Proving the ground-state spin of an eight-site piece of the triangular lattice as the repulsion varies

The sites, with one orbital each, lie on a triangular grid:

   1       2
 3   4       5   6
       7   8

The eight nearest-neighbour bonds are 3–4, 5–6, 7–8, 1–3, 1–4, 2–5, 4–7 and 5–8. The Hamiltonian is H = −t Σ hᵢⱼ + U Σ nᵢ↑nᵢ↓, where hᵢⱼ = Σσ (c†ᵢσ cⱼσ + h.c.) hops along a bond. Here t = 1, so energies are in units of t.

E(S) is the finite model's lowest energy with eight electrons and total spin S. Which spin is lowest at each point of 0.5 ≤ U ≤ 2?

Lower bounds are rounded down, intervals where the spin is proved are rounded inwards, and those that contain a crossing outwards. Percentages come from the printed intervals.

The one-electron levels are −2.243, −1.793, −0.805, 0, 0.435, 1, 1.457 and 1.948, so eight free electrons close a shell below a gap of 0.435. Values on a grid prove nothing in between, but each E is a minimum of functions linear in U, and so is concave. It therefore lies above the chord through any two lower bounds, between their points, and below the straight line ⟨H(U)⟩ of any one trial state, whose slope is that state's number of doubly occupied sites. The lower bounds below come from verified Cholesky factorizations (the numbers of multiplets are 1764 for S = 0 and 2352 for S = 1; 17 s in all), and the lines from the lowest state at each point, rounded upwards.

U | E(0) ≥ | line above E(0) | E(1) ≥ | line above E(1) | other spins ≥
0.5 | −8.6293 | −9.6441 + 2.0298U | −8.3621 | −9.2145 + 1.7051U | −6.7502
1.35 | −7.0120 | −9.4051 + 1.7728U | −7.0081 | −9.001 + 1.4764U | −5.6919
1.4 | −6.9238 | −9.3832 + 1.7569U | −6.9346 | −8.9813 + 1.462U | −5.6346
2 | −5.9314 | −9.0158 + 1.5423U | −6.1105 | −8.677 + 1.2833U | −4.9920

The lines above E(0) from U = 0.5 and 1.35 meet at U ≈ 0.92996, at a height of −7.7565. The nearest rival chord, under E(1), is at −7.6772 there and clears both ends too, so S = 0 on that whole interval. Between U = 1.35 and 1.4, the chord under E(1) minus the line −9.4051 + 1.7728U above E(0) goes from 0.00372 to −0.01142, which gives S = 0 from 1.35 up to 1.3622. Between U = 1.4 and 1.35, the chord under E(0) minus the line −8.9813 + 1.462U above E(1) goes from 0.0107 to −0.0044, which gives S = 1 from 1.4 down to 1.365. The points were chosen one at a time, each near the middle of a long stretch that was still open. Using every interval's chords and the lines from its two ends, they decide this much:

point added | proved | share of the range left open
0.5 and 2 | S = 0 on (0.5, 1); S = 1 on (1.66, 2) | 44%
1.4 | S = 0 on (0.5, 1.335); S = 1 on (1.376, 2) | 2.7%
1.35 | S = 0 on (0.5, 1.3622); S = 1 on (1.3644, 2) | 0.15%

The singlet and the triplet cross somewhere in 1.3622 ≤ U ≤ 1.3644. At U = 1.35 their lines' slopes are 1.7728 and 1.4764, so raising U favours the triplet.